Relaxation rate of a birth–death process with saturating self-activation

A count n = 0, 1, 2, … rises by one at rate b(n) = 16 + 8n/(n + 4) (inflow + saturating self-activation) and falls by one at rate d(n) = 0.05n(n − 1)(n − 2) + 0.5n(n + 1) (three-body loss + recombination with an excess partner). Bound the generator's gap Δ, with no cut-off on n.

Bounds are rounded outwards (lower ones down, upper ones up), and the constant B in Hardy's inequality is rounded up. Percentages come from the printed bounds.

For any observable f, the differences f(n+1) − f(n) decay under a tridiagonal matrix whose row n is −d(n), a(n) = b(n) + d(n+1), −b(n+1). Constants drop out, so its lowest level is Δ. A positive trial vector with successive ratios v(n) gives Chen's Barta-type bound Δ ≥ inf κ(n), κ = a(n) − d(n)/v(n−1) − b(n+1)v(n).
With v = 1, κ = (3n⁴ + 44n³ + 233n² + 520n − 240)/[20(n + 4)(n + 5)], and runs −0.6, 14/15, 2.54, 303/70, 286/45, 389/45, …. Its least value is at n = 0, and gives no bound.

From π(n+1)/π(n) = b(n)/d(n+1), the equilibrium π runs 0.00046, 0.0074, 0.044, 0.129, 0.224, 0.249, 0.188, 0.102, 0.041, 0.012, 0.0029, …, with median 5. Hardy's inequality gives Δ ≥ 1/(4B), where B is the largest product of a tail's probability and the resistance Σ1/(πb) between it and the median. From the unrounded π, the largest on each side are 0.181 × 0.622 for n ≤ 3 and 0.158 × 0.452 for n ≥ 7. So Δ ≥ 1/(4 × 0.113) ≥ 2.21.

To force κ ≥ x, take p(n) = b(n+1)v(n) from the pivots p(n) = a(n) − x − b(n)d(n)/p(n−1):
n | b | d | a | p at x = 7.1, rounded down | at 7.2, up
0 | 16 | 0 | 17 | 9.9 | 9.8
1 | 17.6 | 1 | 20.6 | 11.72 | 11.61
2 | 56/3 | 3 | 749/30 | 13.08 | 12.95
3 | 136/7 | 6.3 | 1072/35 | 14.17 | 13.98
4 | 20 | 11.2 | 38 | 15.09 | 14.78
5 | 184/9 | 18 | 427/9 | 15.95 | 15.35
6 | 20.8 | 27 | 59.3 | 16.98 | 15.52
7 | 232/11 | 38.5 | 4064/55 | 18.96 | 14.38
8 | 64/3 | 52.8 | 1373/15 | 25.02 | 6.003
9 | 280/13 | 70.2 | 1463/13 | – | −146.5
As p(8) ≥ b(9), continue with v = 1. Then κ(9 + j) − 7.1 ≥ (3j⁴ + 152j³ + 2737j² + 20320j + 49228)/[20(j + 13)(j + 14)] ≥ 0, so Δ ≥ 7.1. The pivot −146.5 shows that a finite block has a level at or below 7.2, so Δ ≤ 7.2.

The same two tests, with x optimized:
pivots kept | tail v | Δ ≥ | Δ ≤ | width over the best upper bound | seconds
2 | 1 | 0.843 | 14.3 | 188% | 0.1
4 | 1 | 3.70 | 10.8 | 99% | 0.1
6 | 1 | 6.12 | 8.42 | 32% | 0.1
7 | 1 | 6.77 | 7.74 | 14% | 0.1
9 | 1 | 7.127 | 7.213 | 1.2% | 0.1
11 | 1 | 7.15072 | 7.1537 | 0.042% | 0.1
13 | 1 | 7.15133 | 7.15138 | <0.001% | 0.1

So 7.15133 ≤ Δ ≤ 7.15138, a width of under 0.001% of the upper bound. Hardy reaches 31% of that bound. The test function n has ⟨b⟩/Var n ≈ 20.3/2.52, about 1.13 times that bound (uncertified).